Certified correlations of the spin-(1, ½) XXZ chain with a field along z

Each cell n ∈ ℤ has spins aₙ and bₙ of lengths 1 and ½ (ħ = 1), and

H = Σₙ [aˣₙbˣₙ + aʸₙbʸₙ + bˣₙaˣₙ₊₁ + bʸₙaʸₙ₊₁ + 2 (aᶻₙbᶻₙ + bᶻₙaᶻₙ₊₁) − 0.5 (aᶻₙ + bᶻₙ)].

Bound the mean of O = aˣₙbˣₙ + aʸₙbʸₙ, averaged over n, in every ground state, and then other correlations.

Bounds, including those on probabilities, are rounded outwards (lower ones down, upper ones up). Widths and probabilities come from the printed bounds.

The spectrum of O runs from about −0.707 to about 0.707. A matrix-product state of bond dimension χ = 16 has energy at most U = −2.496024 per cell. A ground state of H is a trial state for H + tΣₙO, so if that operator's energy is at least L(t), then t⟨O⟩ ≥ L(t) − U.

For t = 0.25, that operator is the sum of the translates of

K = 0.35 (aˣ₁bˣ₁ + aʸ₁bʸ₁) + 0.9 (aˣ₂bˣ₂ + aʸ₂bʸ₂) + 0.65 (bˣ₁aˣ₂ + bʸ₁aʸ₂) + 0.35 (bˣ₂aˣ₃ + bʸ₂aʸ₃) + 0.6 aᶻ₁bᶻ₁ + 1.4 aᶻ₂bᶻ₂ + 1.3 bᶻ₁aᶻ₂ + 0.7 bᶻ₂aᶻ₃ + 0.2 aᶻ₁ − 0.95 aᶻ₂ + 0.25 aᶻ₃ − 0.3 bᶻ₁ − 0.2 bᶻ₂.

The lowest sectors of K begin at −2.543 for total Sᶻ = 0, −2.554 for 1 and −2.5661 for 2. So ⟨O⟩ ≥ (−2.567 + 2.496024)/0.25 ≥ −0.284.

For t = −0.25, take

K = 0.25 (aˣ₁bˣ₁ + aʸ₁bʸ₁) + 0.5 (aˣ₂bˣ₂ + aʸ₂bʸ₂) + 0.75 (bˣ₁aˣ₂ + bʸ₁aʸ₂) + 0.25 (bˣ₂aˣ₃ + bʸ₂aʸ₃) + 0.7 aᶻ₁bᶻ₁ + 1.3 aᶻ₂bᶻ₂ + 1.5 bᶻ₁aᶻ₂ + 0.5 bᶻ₂aᶻ₃ + 0.3 aᶻ₁ − aᶻ₂ + 0.2 aᶻ₃ − 0.2 bᶻ₁ − 0.3 bᶻ₂.

The lowest sectors of K begin at −2.439 for total Sᶻ = 0, −2.4444 for 1 and −2.4441 for 2. So ⟨O⟩ ≤ (−2.445 + 2.496024)/(−0.25) ≤ −0.204.

Averaged over translations, any state's density matrix on the consecutive sites a₁, b₁, a₂, b₂, a₃, b₃, a₄ (written a₁…a₄) has equal marginals on its first and last five spins. Minimizing the energy over all such matrices, at round values of t picked with hindsight from the optimization below, gives:

t | L(t) | ⟨O⟩
−0.05 | −2.4844 | ≤ −0.232
−0.02 | −2.49132 | ≤ −0.235
−0.01 | −2.49370 | ≤ −0.232
0.01 | −2.49852 | ≥ −0.250
0.02 | −2.50096 | ≥ −0.247
0.05 | −2.5085 | ≥ −0.250

With t optimized for each side (in places only coarsely), and shown rounded, the interval closes as follows. Each row rests on separate certificates, which are not printed. Widths are fractions of the operator's spectral range.

best cluster tried of each length, by L(0) | L(0) | best t found (lower, upper) | ⟨O⟩ | width | time
a₁b₁a₂ | −2.576 | 1.096, −0.74 | −0.416 to −0.138 | 20% | 0.06 s
a₁…b₂ | −2.510 | 0.35, −0.325 | −0.342 to −0.182 | 11% | 0.1 s
a₁…a₃ | −2.49685 | 0.085, −0.084 | −0.263 to −0.223 | 2.8% | 0.3 s
a₁…b₃ | −2.49684 | 0.085, −0.080 | −0.263 to −0.223 | 2.8% | 1 s
a₁…a₄ | −2.496091 | 0.020, −0.020 | −0.247 to −0.235 | 0.85% | 9 s

Without any U, a₁…a₄ allows −0.708 to 0.708; with U = −2.24999 (χ = 1), −0.545 to 0.103; with U = −2.4948 (χ = 2), −0.267 to −0.216 (valid, but not optimal).

The same method bounds other means. The last two columns, from the density matrix that gives L(0) and from the trial state, are uncertified.

operator | spectral range | proved on a₁…a₄ | width | at L(0) | trial state
aˣₙbˣₙ + aʸₙbʸₙ | 1.414 | −0.247 to −0.235 | 0.85% | −0.241 | −0.241
aᶻₙbᶻₙ | 1 | −0.4431 to −0.4388 | 0.43% | −0.4409 | −0.4410
aᶻₙ | 2 | 0.9342 to 0.9387 | 0.23% | 0.9365 | 0.9366
bᶻₙ | 1 | −0.4387 to −0.4342 | 0.45% | −0.4365 | −0.4366
(aᶻₙ)² | 1 | 0.9403 to 0.9443 | 0.40% | 0.9423 | 0.9424
aᶻₙaᶻₙ₊₁ | 2 | 0.8730 to 0.8814 | 0.42% | 0.8773 | 0.8774
aˣₙaˣₙ₊₁ + aʸₙaʸₙ₊₁ | 2.828 | 0.0635 to 0.0696 | 0.22% | 0.0665 | 0.0658
bᶻₙbᶻₙ₊₁ | 0.5 | 0.1917 to 0.1954 | 0.74% | 0.1935 | 0.1936
bˣₙbˣₙ₊₁ + bʸₙbʸₙ₊₁ | 1 | 0.0277 to 0.0303 | 0.26% | 0.0290 | 0.0287

These averages over n have consequences. The spin aₙ has z component 0 with mean probability 5.5 to 6.0%.